Quenched free energy of a disordered Widom–Rowlinson chain

Two species share an infinite chain, one particle to a site, and unlike ones may not be neighbours. A step adds a site, with weight u or v for a particle of the first or second species, or w if it is empty. Steps are independently of type A with (u, v, w) = (2, 1, 1), B with (u, v, w) = (1, 2, 1) or C with (u, v, w) = (1, 1, 2), with probabilities 1/2, 1/4 and 1/4. Bound γ = lim ⟨ln Z⟩/N = −βf per step.

Bounds are rounded outwards (lower ones down, upper ones up), and the gaps between them come from the printed numbers.

The state is the last site: empty, first or second species. From the old state (row) to the new (column), the transfer matrices are A = [1 2 1; 1 2 0; 1 0 1], B = [1 1 2; 1 1 0; 1 0 2] and C = [2 1 1; 2 1 0; 2 0 1].

By Jensen, averaging Z itself bounds γ from above: (1/2)A + (1/4)B + (1/4)C = [5 6 5; 5 6 0; 5 0 5]/4 has the characteristic polynomial 32λ³ − 128λ² + 60λ + 75 and top eigenvalue 3.1779, so γ ≤ 1.1563. Multiplying each type's matrix by some c > 0 only adds ⟨ln c⟩ to γ, but can improve this annealed bound (Morita). Annealing shifts the types' frequencies to 0.485, 0.230 and 0.285, and c = (14, 15, 12) counters that. It gives [67 83 70; 67 83 0; 67 0 70]/4, with eigenvalue 43.4059, and subtracting (1/2) ln 14 + (1/4) ln 15 + (1/4) ln 12 leaves γ ≤ 1.1529. Such weights on runs of 2 and 3 steps give 1.152521 and 1.152474. From below, ln Z is convex in the entries' logarithms, so each entry may be replaced by its geometric mean: [1.1892 1.4142 1.1892; 1.1892 1.4142 0; 1.1892 0 1.1892] has eigenvalue 3.0147, and γ ≥ 1.1035.

End the product of matrices with the column e = (4, 3, 2), which doesn't change γ. A step M after the k steps W multiplies Z by a weighted mean of the ratios of WMe's components to We's, whatever came earlier. So the mean logarithms of the least and greatest ratio bound γ.
k = 0: Ae = (12, 10, 6): 3 to 10/3; Be = (11, 7, 8): 7/3 to 4; Ce = (13, 11, 10): 13/4 to 5. So (1/2) ln 3 + (1/4) ln(7/3) + (1/4) ln(13/4) ≤ γ ≤ (1/2) ln(10/3) + (1/4) ln 4 + (1/4) ln 5, or 1.055 ≤ γ ≤ 1.351.
k = 1: AAe = (38, 32, 18): 3 to 16/5; ABe = (33, 25, 19): 5/2 to 19/6; ACe = (45, 35, 23): 7/2 to 23/6; BAe = (34, 22, 24): 3 to 22/7; BBe = (34, 18, 27): 18/7 to 27/8; BCe = (44, 24, 33): 24/7 to 33/8; CAe = (40, 34, 30): 3 to 34/11; CBe = (37, 29, 30): 29/11 to 3; CCe = (47, 37, 36): 37/11 to 47/13. So 1.092 ≤ γ ≤ 1.201.
k = 2: AAAe = (120, 102, 56): 28/9 to 51/16; AABe = (102, 83, 52): 83/32 to 26/9; AACe = (138, 115, 68): 115/32 to 34/9; ABAe = (102, 78, 58): 58/19 to 78/25; ABBe = (97, 70, 61): 14/5 to 61/19; ABCe = (125, 92, 77): 92/25 to 77/19; ACAe = (138, 108, 70): 70/23 to 108/35; ACBe = (125, 95, 67): 19/7 to 67/23; ACCe = (157, 121, 83): 121/35 to 83/23; BAAe = (106, 70, 74): 37/12 to 35/11; BABe = (96, 58, 71): 29/11 to 71/24; BACe = (126, 80, 91): 40/11 to 91/24; BBAe = (104, 56, 82): 82/27 to 28/9; BBBe = (106, 52, 88): 26/9 to 88/27; BBCe = (134, 68, 110): 34/9 to 110/27; BCAe = (134, 74, 100): 100/33 to 37/12; BCBe = (126, 66, 97): 11/4 to 97/33; BCCe = (156, 84, 119): 7/2 to 119/33; CAAe = (126, 108, 94): 47/15 to 54/17; CABe = (110, 91, 85): 91/34 to 17/6; CACe = (148, 125, 113): 125/34 to 113/30; CBAe = (114, 90, 92): 46/15 to 90/29; CBBe = (113, 86, 95): 86/29 to 19/6; CBCe = (145, 112, 121): 112/29 to 121/30; CCAe = (144, 114, 110): 55/18 to 114/37; CCBe = (133, 103, 104): 103/37 to 26/9; CCCe = (167, 131, 130): 131/37 to 65/18. So 1.133 ≤ γ ≤ 1.179.

Gaps are relative to the plain annealed bound's excess over the last row's midpoint, 0.0038.
k | sequences | γ ≥ | γ ≤ | gap | time
2 | 27 | 1.133 | 1.179 | 1211% | <0.01 s
3 | 81 | 1.143 | 1.163 | 526% | <0.01 s
4 | 243 | 1.1489 | 1.1568 | 208% | <0.01 s
5 | 729 | 1.1509 | 1.1543 | 89% | <0.01 s
6 | 2,187 | 1.1518 | 1.1533 | 39% | 0.02 s
7 | 6,561 | 1.15220 | 1.15278 | 15% | 0.05 s
8 | 19,683 | 1.15235 | 1.15260 | 6.6% | 0.1 s
10 | 177,147 | 1.152445 | 1.152486 | 1.1% | 1 s

The periodic chain ABCA = [37 58 30; 27 44 21; 23 34 20] grows at 1.1467 per step, below γ. Long pure stretches, with eigenvalues 3.1701, 3.1701 and (3 + √17)/2, give 1.1829, above γ.